A Landau-level droplet of six spin-polarized fermions at L = 43 with second-level Coulomb repulsion: bounds from smaller clusters

Six spin-polarized fermions in the plane are restricted to one Landau level, with orbitals of angular momentum 0, 1, 2, … and total angular momentum L = 43, which leaves 931 states. A pair of relative angular momentum m (odd) has the energy V_m = [(2m − 1)!!/(2m)!!] (8m − 3)(8m − 11)/[16(2m − 1)(2m − 3)], which is 1/r in the n = 1 level, scaled. Bound the least interaction energy E.

Bounds are rounded outwards (lower ones down, upper ones up), the certificate's constant down, and the first term of each S(x) up. Gaps come from the printed numbers.

The energy is Σ V_m n_m, where n_m ≥ 0 is the mean number of pairs with that m, so conditions on the n_m bound it from below. The m of the 15 pairs sum to 6/2 times the part of L that isn't in the centre of mass, so Σ m n_m ≤ 6·43/2 = 129, a mean m ≤ 43/5. The optimum, on the convex hull of V_m, is n₇ = 3 and n₉ = 12, with V₇ ≈ 0.2184 and V₉ ≈ 0.1913, so E ≥ 3·0.2184 + 12·0.1913 → 2.95.

The guiding-centre structure factor at wave number √x is a mean square. Averaged over directions, that says S(x) = 3 exp(x/2) + Σ n_m L_m(x) ≥ 0, with Laguerre's L_m. With the first term rounded up, that optimum has S(0.4) ≈ 3.67 + 3·(−0.458) + 12·(−0.492) ≈ −3.6. Imposing it at 19 points up to x = 5 gives 3.37, at n₁ ≈ 0.172, n₅ ≈ 9.87, n₁₅ ≈ 2.42 and n₁₇ ≈ 2.54 (rounded afterwards). The rounded certificate is V_m ≥ 0.3949 − 0.0152 m + 0.093 L_m(0.4) + 0.0656 L_m(0.5) for m = 1, 3, …, 43, so E ≥ 15·0.3949 − 0.0152·129 − 0.093·3.67 − 0.0656·3.86 ≥ 3.36. The unrounded certificate, which isn't printed, proves the stronger 3.37.

Clusters give another bound. Let e_k(M) be the least energy of k particles with angular momentum M. Any k of the six have the same energy per pair as the whole, and a mean internal M ≤ 43(k − 1)/5, so the lower convex hull of e_k over all M ≤ 43 bounds that energy. Only M near the mean are listed, but the hull also takes in the others, bounded by diagonalization or by the hull for k − 1.
k = 3, mean M ≤ 86/5: for M = 13 to 22, e₃ ≥ 0.7437, 0.7316, 0.6518, 0.6518, 0.6419, 0.5885, 0.5885, 0.5809, 0.5409, 0.5409. The hull rests on M = 15 and 18, so E ≥ (15/3)·[(4/15)·0.6518 + (11/15)·0.5885] ≥ 3.02.
k = 4, mean M ≤ 129/5: for M = 21 to 30, e₄ ≥ 1.5102, 1.4134, 1.4134, 1.388, 1.3693, 1.2803, 1.2803, 1.2626, 1.2495, 1.1779. The hull rests on M = 22 and 26, so E ≥ (15/6)·[(1/20)·1.4134 + (19/20)·1.2803] ≥ 3.21.
k = 5, mean M ≤ 172/5: for M = 30 to 39, e₅ ≥ 2.4551, 2.4479, 2.3977, 2.3569, 2.3196, 2.2528, 2.2528, 2.2114, 2.1745, 2.1665. The hull rests on M = 30 and 35, so E ≥ (15/10)·[(3/25)·2.4551 + (22/25)·2.2528] ≥ 3.41.

From above, the best single configuration, in the orbitals 3, 6, 7, 8, 9, 10, has n₁, n₃, …, n₁₅ ≈ 2.60, 1.52, 1.58, 1.54, 1.83, 1.77, 1.44, 1.46 and, from all its unrounded n_m, E ≤ 3.78. Diagonalization gives 1.37, 1.58, 2.84, 2.01, 1.89, 1.68, 1.25, 0.83 and E ≤ 3.56.
bound | largest matrix | E ≥ | gap/3.56 | time
pairs | 1 | 2.95 | 17% | –
pairs and S(x) | 1 | 3.37 | 5.3% | 10 ms
k = 3 | 40 | 3.02 | 15% | 20 ms
k = 4 | 297 | 3.21 | 9.8% | 0.1 s
k = 5 | 918 | 3.41 | 4.2% | 0.6 s

For L = 40 to 45, the best of these methods, rerun at each L, put E in [3.56, 3.68], [3.51, 3.65], [3.46, 3.60], [3.41, 3.56], [3.36, 3.53], [3.32, 3.45].